Order of two Bloch levels at k = (1/2, −1/2) in an oblique lattice with plane group p2

A particle in the infinite continuum has H = −∇² + V, with

V = −0.4 C₁ − 0.3 C₂
C₁ = cos x
C₂ = cos y

The coordinates are the phases bᵢ·r of the cell's reciprocal basis, so ∇² = ∂x² + 0.5∂x∂y + 2∂y², with energies in units of ħ²b₁²/2m. Reciprocal vectors G = (h, j) have integer entries, and |G|² = h² + 0.5hj + 2j².

At Bloch vector k = (1/2, −1/2), sector A is even under (x, y) → (−x, −y). Sector B is odd under (−x, −y). Bound their lowest levels, E_A and E_B, and Δ = E_B − E_A.

Bounds are rounded outwards (lower ones down, upper ones up). Percentages, and bounds on Δ for this V, come from the printed numbers.

Term by term, V ≥ v = −(0.4×1 + 0.3×1) = −0.7.

Sector A has symmetrized waves of kinetic energy 0.625, 0.875, 2.375, …, of which six are needed.

function | kinetic energy t | mean square
f₁ = cos(x/2 − y/2) | 0.625 | 1/2
f₂ = cos(x/2 + y/2) | 0.875 | 1/2
f₃ = cos(3x/2 − y/2) | 2.375 | 1/2
f₄ = cos(3x/2 + y/2) | 3.125 | 1/2
f₅ = cos(x/2 − 3y/2) | 4.375 | 1/2
f₆ = cos(x/2 + 3y/2) | 5.125 | 1/2

C₁f₁ = (1/2) f₂ + (1/2) f₃
C₂f₁ = (1/2) f₂ + (1/2) f₅
Vf₁ = −0.35 f₂ − 0.2 f₃ − 0.15 f₅
C₁f₂ = (1/2) f₁ + (1/2) f₄
C₂f₂ = (1/2) f₁ + (1/2) f₆
Vf₂ = −0.35 f₁ − 0.2 f₄ − 0.15 f₆

So f₁ has energy θ = 0.625, and squared couplings (after normalization) w₂ = 0.35² = 0.1225, w₃ = 0.2² = 0.04 and w₅ = 0.15² = 0.0225. Orthogonal to f₁ and f₂, H ≥ t + v ≥ 2.375 − 0.7 = 1.675. So E = 0.345 is a lower bound if the Schur complement of H − E on f₁ and f₂ is nonnegative. Each other function lowers that by at most the product of its couplings over t + v − E, which leaves 1/2 × [[a, b], [b, c]], with
a = 0.28 − 0.04/1.33 − 0.0225/3.33 ≥ 0.2431
c = 0.53 − 0.04/2.08 − 0.0225/4.08 ≥ 0.5052
b = −0.35
As a > 0 and ac ≥ b², E_A ≥ 0.345. From above, f₁ + u f₂ has energy (0.625 − 0.7 u + 0.875 u²)/(1 + u²), and u = 0.7 gives E_A ≤ 0.379.

Sector B starts at t = 0.625, 0.875, 2.375, …, of which seven are needed.

function | t | mean square
g₁ = sin(x/2 − y/2) | 0.625 | 1/2
g₂ = sin(x/2 + y/2) | 0.875 | 1/2
g₃ = sin(3x/2 − y/2) | 2.375 | 1/2
g₄ = sin(3x/2 + y/2) | 3.125 | 1/2
g₅ = sin(x/2 − 3y/2) | 4.375 | 1/2
g₆ = sin(3x/2 − 3y/2) | 5.625 | 1/2
g₇ = sin(5x/2 − y/2) | 6.125 | 1/2

C₁g₁ = −(1/2) g₂ + (1/2) g₃
C₂g₁ = (1/2) g₂ + (1/2) g₅
Vg₁ = 0.05 g₂ − 0.2 g₃ − 0.15 g₅
C₁g₃ = (1/2) g₁ + (1/2) g₇
C₂g₃ = (1/2) g₄ + (1/2) g₆
Vg₃ = −0.2 g₁ − 0.15 g₄ − 0.15 g₆ − 0.2 g₇

Here θ = 0.625, and w₂ = 0.05² = 0.0025, w₃ = 0.2² = 0.04 and w₅ = 0.15² = 0.0225. Keeping g₁ and g₃, with E = 0.169 below 0.875 − 0.7:
a = 0.456 − 0.0025/0.006 − 0.0225/3.506 ≥ 0.0329
c = 2.206 − 0.0225/2.256 − 0.0225/4.756 − 0.04/5.256 ≥ 2.1836
b = −0.2
As a > 0 and ac ≥ b², E_B ≥ 0.169. From above, g₁ + u g₃ has energy (0.625 − 0.4 u + 2.375 u²)/(1 + u²), and u = 0.11 gives E_B ≤ 0.603.

So far −0.21 ≤ Δ ≤ 0.258, which leaves the order open. Now let P project on a sector's n functions of least kinetic energy, listed above or not. Ritz's upper bound ignores the rest. Schur's lower bound keeps the couplings to them, but lowers V to −0.7 among them. Aronszajn's lowers W = V + 0.7 ≥ 0 to WP(PWP)⁻¹PW, and also bounds the second level, which Temple's inequality needs.

sector | n | Ritz (upper) | Schur | Aronszajn | Temple | (upper − best lower)/splitting | time
A | 1 | 0.63 | −0.03 | 0.11 | −0.42 | 222% | 3 ms
A | 3 | 0.365 | 0.350 | 0.351 | 0.311 | 6.0% | 3 ms
A | 7 | 0.353639 | 0.353549 | 0.353551 | 0.352944 | 0.038% | 2 ms
A | 16 | 0.35355798 | 0.35355795 | 0.35355795 | 0.35355776 | 1.3×10⁻⁵% | 3 ms
B | 1 | 0.63 | 0.16 | 0.17 | no bound | 197% | 3 ms
B | 3 | 0.5937 | 0.5861 | 0.5862 | 0.5039 | 3.2% | 3 ms
B | 7 | 0.58746 | 0.58735 | 0.58735 | 0.58554 | 0.047% | 3 ms
B | 16 | 0.58736744 | 0.58736743 | 0.58736743 | 0.58736737 | 4.3×10⁻⁶% | 4 ms

Hence 0.23380945 ≤ Δ ≤ 0.23380949, and A is lower. Among all the levels at this k (uncertified), E_A is band 1 and E_B is band 2.

First-order perturbation theory gives Δ = 0, missing the splitting. Second order gives 0.625 − 0.1225/0.25 − 0.04/1.75 − 0.0225/3.75 ≈ 0.10614 for A, which is provably too low, by about 106% of |Δ|. For B it gives 0.625 − 0.0025/0.25 − 0.04/1.75 − 0.0225/3.75 ≈ 0.58614, which is provably too low, by about 0.52% of |Δ|.

With λV in place of V, the two unrounded second-order sums predict Δ ≈ 0.48 λ².

λ | predicted | certified Δ
−1 | 0.480 | [0.233, 0.234]
0.25 | 0.0300 | [0.0269, 0.0270]
0.5 | 0.120 | [0.0870, 0.0871]
1 | 0.480 | [0.233, 0.234]
2 | 1.92 | [0.534, 0.535]
4 | 7.68 | [1.09, 1.10]